Weighted clusters for the spin-1/2 Heisenberg model on the triangle-decorated tungsten carbide net, J = (1, 1)

Spins 1/2 sit on the infinite tungsten carbide net with an extra site joined to both ends of every bond. Its 3D cell has eight sites (A1, A2, B1 to B6), and A2(−1,0,0) is A2 shifted by (−1,0,0) cells. Each cell's 18 bonds form two symmetry classes:
class 1, J₁ = 1: A1–A2, A1–A2(−1,0,0), A1–A2(0,1,0), A1–A2(0,0,1), A1–A2(−1,0,1), A1–A2(0,1,1) (original bonds, making a connected net)
class 2, J₂ = 1: A1–B1, A1–B2, A1–B3, A1–B4, A1–B5(0,1,1), A1–B6(−1,0,0), A2–B1, A2–B2(0,0,−1), A2–B3(1,0,−1), A2–B4(0,−1,0), A2–B5, A2–B6 (making a connected net)
H = Σ J Sᵢ·Sⱼ counts each bond once, with ħ = 1. Bound the ground-state energy per site, e.

Bounds are rounded outwards (lower ones down, upper ones up), and a tiny safety margin can shift even round values. Gaps and percentages come from the printed numbers.

Let c₁, c₂ be the means of ⟨S·S⟩ over each class. Then e = 0.75 c₁ + 1.5 c₂. Adding angular momenta shows c₁ + 2c₂ ≥ −3/4 on a triangle (A1, A2, B1). Multiplying by 0.75 gives e ≥ −0.5625.

Any state bounds e from above. These repeat a unit along the given cell vectors, perhaps with commuting or disjoint gates on top, so that interval arithmetic can evaluate them on the infinite lattice.
optimized unit | repeated by | e ≤
eight unentangled spins | (1,0,0) (0,1,0) (0,0,1) | −0.2812
eight spins with 18 commuting gates exp(−iθSᶻSᶻ), one a bond, in local axes | (1,0,0) (0,1,0) (0,0,1) | −0.3784
one 16-site cluster | (1,1,−1) (1,0,0) (0,1,1) | −0.3648
one 16-site cluster joined by three 4-site gates | (1,0,0) (0,1,0) (0,0,2) | −0.3913

For Anderson's cluster bound, spread one cell's total couplings, 6 for c₁ and 12 for c₂, over the matching terms in a cluster, to make an operator W. Averaged over its symmetry copies, ⟨W⟩ = 8e in the ground state, so e ≥ λ/8 for its lowest eigenvalue λ. The weights can be tuned, and other terms added with weights that cancel over equivalent places, since neither changes that average. These are six of 50 clusters tried with tuned weights, each the best trade-off of bound and simplicity in its size range, except IV, picked as a weaker contrast:
I, A1 with four of its twelve neighbours: A1, B1, A2, B2, A2(0,0,1)
II, A1 with seven of its twelve neighbours: A1, B1, A2, B2, B3, B5(0,1,1), A2(−1,0,1), A2(0,1,1)
III, a class-2 bond with nine of its eleven neighbours: A1, B1, A2, B4, B6(−1,0,0), A2(−1,0,0), A2(0,1,0), B3, B5(0,1,1), A2(−1,0,1), A2(0,1,1)
IV, a class-1 hexagon with six of its 48 neighbours: A1, A2, A1(1,0,0), A2(1,1,0), A1(1,1,0), A2(0,1,0), B1, B4, B6, B4(1,0,0), B6(0,1,0), B1(1,1,0)
V, A1 with its twelve neighbours: A1, B1, B2, B3, B4, B6(−1,0,0), B5(0,1,1), A2, A2(−1,0,0), A2(0,1,0), A2(0,0,1), A2(−1,0,1), A2(0,1,1)
VI, A1 with its twelve neighbours and two further sites: A1, A2, A2(−1,0,0), A2(0,1,0), A2(0,0,1), A2(−1,0,1), A2(0,1,1), A1(0,0,1), A1(0,0,−1), B1, B2, B3, B4, B6(−1,0,0), B5(0,1,1)

The table has certified lower bounds on e, with the number of free weights in brackets. The gap is from a row's best bound to the best trial state's energy, relative to that energy's magnitude, 0.3913.
cluster | sites | bonds by class | equal weights | tuned weights | added pair terms | added four-site terms | gap | seconds
I | 5 | 2+4 | −0.5626 | −0.5626 (1) | none free | none free | 44% | <0.1
II | 8 | 3+7 | −0.6465 | −0.4913 (5) | −0.4871 (8) | −0.4857 (20) | 24% | 0.1
III | 11 | 5+10 | −0.5626 | −0.4502 (7) | −0.4502 (20) | not run | 15% | 0.2
IV | 12 | 6+12 | −0.5626 | none free | none free | none free | 44% | <0.1
V | 13 | 6+12 | −0.5626 | −0.4332 (1) | none free | none free | 11% | 0.4
VI | 15 | 12+12 | −0.7110 | −0.4332 (2) | −0.4311 (4) | not run | 10% | 9
On VI, tuned weights close 87% of the gap from −0.7110 and added pair terms 0.66%. The 11 sites of III beat the 12 of IV by 0.1124.

Number the sites of V from 1 to 13. Each row's terms share its weight evenly.
for | terms | equal weight | mean in a ground state of that W | tuned weight
c₁ | 1–8, 1–9, 1–10, 1–11, 1–12, 1–13 | 6 | −0.071 | 6
c₂ | 1–2, 1–3, 1–4, 1–5, 1–6, 1–7 | 6 | −0.071 | 8.66
c₂ | 2–8, 3–11, 4–12, 5–10, 6–9, 7–13 | 6 | −0.607 | 3.34
Equal weights let c₂ be −0.607 on 2–8 but −0.071 on the equivalent 1–2. Tuning gives these two terms the weights 0.56 and 1.4, and both means become −0.269 in a mixture of the tuned W's lowest states. For total Sᶻ = 1/2, 3/2, 5/2, 7/2, 9/2, W's lowest levels are −3.4652, −3.4643, −3.4643, −3.4643, −3.4643, and no other sector goes below the least of them. With these rounded weights, interval Cholesky factorization proves W ≥ −3.4652, so e ≥ −0.4332.

The best lower bound is the table's entry for VI with added pair terms, whose certificate isn't printed. So −0.4311 ≤ e ≤ −0.3913, which is 0.1101 to 0.1499 below the unentangled state's −0.2812.
uncertified mean | optimum of cluster VI | best trial state | difference × coefficient in e
c₁ | −0.0460 | 0.0715 | 0.0881
c₂ | −0.2644 | −0.2967 | −0.0485
The last column adds up to 0.0396, which differs from cluster VI's gap of 0.0398 owing to rounding.

Retuning cluster V, without added terms, at other values of J₂ gives these bounds, beside its uncertified means:
J₂ | e ≥ | c₁ | c₂
0.25 | −0.2618 | −0.32 | −0.06
0.5 | −0.2938 | −0.29 | −0.10
0.75 | −0.3438 | −0.18 | −0.18
1.25 | −0.5379 | 0.002 | −0.29
1.5 | −0.6481 | 0.03 | −0.30
2 | −0.8776 | 0.08 | −0.31
Used as a trial state at another J₂, the original ground state has energy e + (1.5 c₂)(J₂ − 1), which can't be below that row's bound. Since e ≤ −0.3913, J₂ = 2 gives c₂ ≥ (−0.8776 + 0.3913)/1.5 ≥ −0.325 and J₂ = 0.5 gives c₂ ≤ (−0.2938 + 0.3913)/(−0.75) ≤ −0.130.